A two-electron InSb quantum dot in a magnetic field

Two electrons move in a continuous plane with ħω₀ = 1 meV of parabolic confinement and a perpendicular field of 0.03 T. InSb is modelled by one band with m* = 0.014, dielectric constant 16.8 and |g*| = 51, taking 1 hartree = 27211.4 meV and μ_B = 0.057884 meV/T as exact. Is the ground state a singlet or a triplet?

Bounds on ε, on energies and on the fields at which levels change order are rounded outwards (lower ones down, upper ones up). Percentages come from the printed bounds.

In meV, ½ħω_c = 0.057884 × 0.03/0.014 = 0.124037, ħω = √(1² + 0.124037²) = 1.00766, and the effective hartree is 27211.4 × 0.014/16.8² = 1.34977. So the relative motion is p² + r²/4 + λ/r with λ = √(1.34977/1.00766) = 1.15737. If λ/r raises its lowest level of angular momentum m by ε, the energy is 1.00766(2 + m + ε) − 0.124037m, less 51 × 0.057884 × 0.03 = 0.088563 for the triplets of odd m. Only m ≥ 0 can win.

In the free state, Bazley gives ε ≥ min(λ/⟨r⟩, 2), and first order ε ≤ λ⟨r⟩/(2m + 1). The tangent 1/r ≥ 3/2a − r²/2a³ leaves an oscillator.
m | ⟨r⟩ | Bazley | a | tangent | first order
0 | √(π/2) | 0.923 | 1.7 | 1.0212 + 1(√0.5289 − 1), so 0.748 | 1.451
1 | (3/2)√(π/2) | 0.615 | 2.1 | 0.8267 + 2(√0.7501 − 1), so 0.558 | 0.726
2 | (15/8)√(π/2) | 0.492 | 2.5 | 0.6944 + 3(√0.8519 − 1), so 0.463 | 0.544

Now let f be that state times n powers of r. Rayleigh–Ritz gives upper bounds, and the inner projection λ/r ≥ λ|g⟩⟨g|r|g⟩⁻¹⟨g|, on the functions g = (free Hamiltonian − energy)f, gives lower ones.
m | at λ = 0 | simple bounds | n = 8
0 | 2.015 | [2.945, 3.478] | [3.14972, 3.14973]
1 | 2.810 | [3.430, 3.542] | [3.50102, 3.50103]
2 | 3.783 | [4.278, 4.331] | [4.31635, 4.31636]
The tangent at a = 2.9 puts m = 3 above 4.984 even with the Zeeman term, and rises by about 0.83 for each further m. So the ground state is the m = 0 singlet, with the m = 1 triplet 0.35129 to 0.35131 meV higher. Of the listed m, the simple bounds would leave m = 0 and 1 open.

The first five m have these energies at other fields, where a higher m may lie lower.
B (T) | ħω | λ | m = 0 | m = 1 | m = 2 | m = 3 | m = 4
0 | √(1 + 0²) = 1.000 | 1.162 | [3.129, 3.130] | [3.687, 3.688] | [4.531, 4.532] | [5.447, 5.448] | [6.393, 6.394]
0.0075 | √(1 + 0.03101²) = 1.000 | 1.162 | [3.130, 3.131] | [3.636, 3.637] | [4.471, 4.472] | [5.335, 5.336] | [6.272, 6.273]
0.015 | √(1 + 0.06202²) = 1.002 | 1.161 | [3.134, 3.135] | [3.588, 3.589] | [4.415, 4.416] | [5.227, 5.228] | [6.157, 6.158]
0.045 | √(1 + 0.1861²) = 1.017 | 1.152 | [3.175, 3.176] | [3.426, 3.427] | [4.232, 4.233] | [4.846, 4.847] | [5.755, 5.756]
0.06 | √(1 + 0.2481²) = 1.030 | 1.145 | [3.210, 3.211] | [3.364, 3.365] | [4.164, 4.165] | [4.684, 4.685] | [5.589, 5.590]
0.09 | √(1 + 0.3721²) = 1.067 | 1.125 | [3.307, 3.308] | [3.274, 3.275] | [4.073, 4.074] | [4.415, 4.416] | [5.320, 5.321]

These selected pairs of levels provably change order:
m | n | between (T) | width/upper end | time
0 and 1 | 2 | 0.08446 and 0.08472 | 0.31% | 0.24 s
0 and 1 | 3 | 0.08460 and 0.08462 | 0.024% | 0.24 s
1 and 3 | 8 | 0.57433 and 0.57434 | 0.0017% | 0.31 s